Closed walks for free fermions on a graph of seven sites and twelve bonds

Each site has one fermion mode, and the number of particles is free. Enclose the lowest eigenvalue E₀ of
  (a) H = (−c₁†c₂ − c₁†c₃ − c₁†c₄ − c₂†c₃ − c₂†c₄ − c₂†c₅ − c₃†c₄ − c₃†c₆ − c₄†c₇ − c₅†c₆ − c₅†c₇ − c₆†c₇ + h.c.)
  (b) H = (−c₁†c₂ − c₁†c₃ − c₁†c₄ − c₂†c₃ − c₂†c₄ − 2c₂†c₅ − c₃†c₄ − 2c₃†c₆ − 2c₄†c₇ − 2c₅†c₆ − 2c₅†c₇ − 2c₆†c₇ + h.c.)
  (c) H = (−c₁†c₂ − c₁†c₃ − c₁†c₄ + c₂†c₃ + c₂†c₄ − 2c₂†c₅ + c₃†c₄ − 2c₃†c₆ − 2c₄†c₇ − c₅†c₆ − c₅†c₇ − c₆†c₇ + h.c.)

Bounds, including intermediate ones, are rounded outwards (lower ones down, upper ones up). Percentages come from the rounded numbers as printed.

(a) Let T be the one-particle matrix. Filling its negative levels gives E₀ = (tr T − S)/2, with S = tr |T|. S is bounded through the traces of powers of T, which are sums over closed walks. Here tr T = 0. Applied to each site's unit vector, T, T² and T³ give
  site 1: (0, −1, −1, −1, 0, 0, 0), (3, 2, 2, 2, 1, 1, 1), (−6, −8, −8, −8, −4, −4, −4)
  site 2 (and 3, 4, in another order): (−1, 0, −1, −1, −1, 0, 0), (2, 4, 2, 2, 0, 2, 2), (−8, −6, −10, −10, −8, −4, −4)
  site 5 (and 6, 7): (0, −1, 0, 0, 0, −1, −1), (1, 0, 2, 2, 3, 1, 1), (−4, −8, −4, −4, −2, −6, −6)
Their squared norms add up to tr T² = 3 + 3·4 + 3·3 = 24, tr T⁴ = 24 + 3·36 + 3·20 = 192 and tr T⁶ = 276 + 3·396 + 3·188 = 2028. By Hölder's inequality, √((tr T²)³/tr T⁴) ≤ S ≤ √(n tr T²) for n sites. That is √(24³/192) ≤ S ≤ √(7·24), or 8.4852 ≤ S ≤ 12.9615.

By the rows' sums of absolute values, every level has a size x between 0 and 4. Sum over the levels a polynomial that is nonnegative there, and whose only odd power is x:
  (2x − 3)²(4 − x)(x + 7) = −4x⁴ + 139x² − 363x + 252, so S ≤ (−4·192 + 139·24 + 252·7)/363 = 1444/121 ≤ 11.9339
  (2x² − 9x + 8)²(4x² + 36x + 97) = 16x⁶ − 456x⁴ + 6033x² − 11664x + 6208, so S ≤ (16·2028 − 456·192 + 6033·24 + 6208·7)/11664 ≤ 11.4150
  x(2x − 5)²(4 − x)(36x² + 324x + 845) = −144x⁶ + 4504x⁴ − 56325x² + 84500x, so S ≥ (144·2028 − 4504·192 + 56325·24)/84500 ≥ 9.2196
Finally, E₀ = −S/2.

Hence −5.7075 ≤ E₀ ≤ −4.6098, a gap of 24% of the upper bound's depth below the spectrum's mean (at 0). Numerically (uncertified) E₀ ≈ −5.0861, so the lower bound has 57% of the slack.

(b) Here tr T = 0. Applied to each site's unit vector, T, T² and T³ give
  site 1: (0, −1, −1, −1, 0, 0, 0), (3, 2, 2, 2, 2, 2, 2), (−6, −11, −11, −11, −12, −12, −12)
  site 2 (and 3, 4): (−1, 0, −1, −1, −2, 0, 0), (2, 7, 2, 2, 0, 6, 6), (−11, −6, −23, −23, −38, −16, −16)
  site 5 (and 6, 7): (0, −2, 0, 0, 0, −2, −2), (2, 0, 6, 6, 12, 4, 4), (−12, −38, −16, −16, −16, −44, −44)
So tr T² = 3 + 3·7 + 3·12 = 60, tr T⁴ = 33 + 3·133 + 3·252 = 1188 and tr T⁶ = 831 + 3·3171 + 3·6228 = 29028. By Hölder's inequality, √(60³/1188) ≤ S ≤ √(7·60), or 13.4839 ≤ S ≤ 20.4940.

Now x ≤ 6:
  (x − 2)²(6 − x)(x + 10) = −x⁴ + 72x² − 256x + 240, so S ≤ (−1188 + 72·60 + 240·7)/256 = 1203/64 ≤ 18.7969
  (x² − 7x + 9)²(x² + 14x + 58) = x⁶ − 71x⁴ + 2203x² − 6174x + 4698, so S ≤ (29028 − 71·1188 + 2203·60 + 4698·7)/6174 = 871/49 ≤ 17.7756
  x(x − 4)²(6 − x)(7x² + 98x + 400) = −7x⁶ + 524x⁴ − 16192x² + 38400x, so S ≥ (7·29028 − 524·1188 + 16192·60)/38400 ≥ 14.3803
Finally, E₀ = −S/2.

Hence −8.8878 ≤ E₀ ≤ −7.1901, a gap of 24% of the upper bound's depth below the spectrum's mean (at 0). Numerically E₀ ≈ −8.3448, so the upper bound has 68% of the slack.

(c) Here tr T = 0. Applied to each site's unit vector, T, T² and T³ give
  site 1: (0, −1, −1, −1, 0, 0, 0), (3, −2, −2, −2, 2, 2, 2), (6, −11, −11, −11, 0, 0, 0)
  site 2 (and 3, 4): (−1, 0, 1, 1, −2, 0, 0), (−2, 7, 2, 2, 0, 0, 0), (−11, 6, 11, 11, −14, −4, −4)
  site 5 (and 6, 7): (0, −2, 0, 0, 0, −1, −1), (2, 0, 0, 0, 6, 1, 1), (0, −14, −4, −4, −2, −7, −7)
So tr T² = 3 + 3·7 + 3·6 = 42, tr T⁴ = 33 + 3·61 + 3·42 = 342 and tr T⁶ = 399 + 3·627 + 3·330 = 3270. By Hölder's inequality, √(42³/342) ≤ S ≤ √(7·42), or 14.7184 ≤ S ≤ 17.1465.

Now x ≤ 5:
  (2x − 5)²(5 − x)(x + 10) = −4x⁴ + 275x² − 1125x + 1250, so S ≤ (−4·342 + 275·42 + 1250·7)/1125 ≤ 16.8285
  (x² − 5x + 6)²(x² + 10x + 31) = x⁶ − 32x⁴ + 583x² − 1500x + 1116, so S ≤ (3270 − 32·342 + 583·42 + 1116·7)/1500 = 16.416
  x(x − 3)²(5 − x)(11x² + 121x + 384) = −11x⁶ + 518x⁴ − 9531x² + 17280x, so S ≥ (11·3270 − 518·342 + 9531·42)/17280 ≥ 14.9951
Finally, E₀ = −S/2.

Hence −8.208 ≤ E₀ ≤ −7.4975, a gap of 9.5% of the upper bound's depth below the spectrum's mean (at 0). Numerically E₀ ≈ −8.0337, so the upper bound has 75% of the slack.